Rydberg blockade on a 47-site patch of the kagome lattice, at detuning Δ = 6

47 atoms sit on a triangular grid of spacing 1 (dots are empty):
   .   1   2   .   .   .   .   .
 3   .   4   .   5   .   .   .
   6   7   8   9  10  11   .   .
 .  12   .  13   .  14   .   .
  15  16  17  18  19  20  21  22
23   .  24   .  25   .  26   .
  27  28  29  30  31  32  33   .
 .  34   .  35   .  36   .  37
  38  39  40  41  42  43   .   .
44   .   .   .  45   .  46   .
  47   .   .   .   .   .   .   .
A radius of 1.9 blockades 141 pairs. No such pair may be doubly excited. In units of half the Rabi frequency, H = −Σ σˣᵢ − Δk on the allowed configurations, where k counts excited atoms and Δ = 6. Bound the lowest energy E₀.

Bounds, including those on Hψ/ψ, ⟨k⟩ and the cliques' levels, are rounded outwards (lower ones down, upper ones up). Widths come from the printed bounds.

Keeping the blockade only inside the cliques {1,2,4}, {3,6,7}, {5,9,10}, {8,12}, {11,14,20}, {13,18,19}, {15,24,27}, {16,23,28}, {17,25,29}, {21,22,26}, {30,31,36}, {32,33,37}, {34,39,40}, {35,41,42}, {38,44,47}, {43,46}, {45} enlarges the space, which can only lower the energy. Each clique is then a superatom whose drive grows as √size, with lowest level −(6 + √(36 + 4×3))/2 > −6.465, −(6 + √(36 + 4×2))/2 > −6.317 and −(6 + √(36 + 4×1))/2 > −6.163, so E₀ ≥ −14×6.465 − 2×6.317 − 6.163 = −109.307. Keeping it inside the larger parts {1…23} and {24…47}, with 5669 and 7971 states, certified diagonalization gives E₀ ≥ −49.865 − 61.778 = −111.643.

Off-diagonal elements are ≤ 0, so E₀ ≥ min Hψ/ψ for any ψ > 0 (Barta). The N(k) configurations with k excitations leave at most F(k) atoms free to be excited. Take ψ = 2.3ᵏ. Then Hψ/ψ (last column) is lowest for an excited set that leaves the most free:
k | N | F | −k/2.3 − 6k − 2.3F ≥
0 | 1 | 47 | −108.1
1 | 47 | 44 | −107.64
2 | 940 | 41 | −107.17
3 | 10,556 | 38 | −106.71
4 | 74,035 | 35 | −106.24
5 | 341,705 | 32 | −105.78
6 | 1,066,998 | 29 | −105.31
7 | 2,286,369 | 26 | −104.85
8 | 3,382,630 | 23 | −104.38
9 | 3,459,252 | 20 | −103.92
10 | 2,440,839 | 17 | −103.45
11 | 1,184,511 | 14 | −102.99
12 | 394,506 | 11 | −102.52
13 | 90,479 | 8 | −102.06
14 | 14,441 | 6 | −103.89
15 | 1599 | 4 | −105.73
16 | 114 | 2 | −107.56
17 | 4 | 0 | −109.4
So this ψ gives E₀ ≥ −109.40. From above, ψ = 10.4ᵏ weights the rows by N×108.16ᵏ, mostly k = 15 (2.6%), k = 16 (20.3%) and k = 17 (76.9%). The unrounded weights give ⟨k⟩ ≥ 16.737, so E₀ ≤ −(6 + 2/10.4)⟨k⟩ ≤ −103.64.

Now let ψ be any function of k. Barta gives E₀ ≥ −107.39 if every ratio r(k) = ψ(k+1)/ψ(k) has F(k)r(k) ≤ 107.39 − 6k − k/r(k−1). Rounding each down:
  r(0) = 107.39/47 → 2.284
  r(1) = (107.39 − 6 − 1/2.284)/44 → 2.294
  r(2) = (107.39 − 12 − 2/2.294)/41 → 2.305
  r(3) = (107.39 − 18 − 3/2.305)/38 → 2.318
  then 2.333, 2.351, 2.373, 2.401, 2.437, 2.484, 2.55, 2.648, 2.805, 3.094, 3.144, 3.154, 3.158
and finally 107.39 − 102 − 17/3.158 ≈ 0.0068 ≥ 0. This is a tridiagonal eigenproblem with squared off-diagonals (k+1)F(k) = 47, 88, 123, 152, 175, 192, 203, 208, 207, 200, 187, 168, 143, 112, 90, 64, 34. Rayleigh's upper bound replaces F(k) by its mean (k+1)N(k+1)/N(k), giving 47, 80.0, 101, 112, 115, 112, 105, 94.7, 82.8, 70.6, 58.7, 48.0, 38.8, 31.3, 24.9, 18.3, 10.1.

Barta's and Rayleigh's bounds, each optimized separately, with parameters counted after symmetry and widths relative to the 1.64 that driving provably gains below −102:
  ψ(k), from the two tridiagonal eigenvalues (17 parameters, 0.1 s): [−107.39, −103.64], 229%

Elsewhere ψ(k) gives [−10.12, −8.94] at Δ = −4, [−27.14, −19.77] at Δ = 0, [−47.34, −38.32] at Δ = 2 and [−341.70, −340.50] at Δ = 20. For large Δ the ends approach −17Δ − 34/Δ and −17Δ − 10.1/Δ.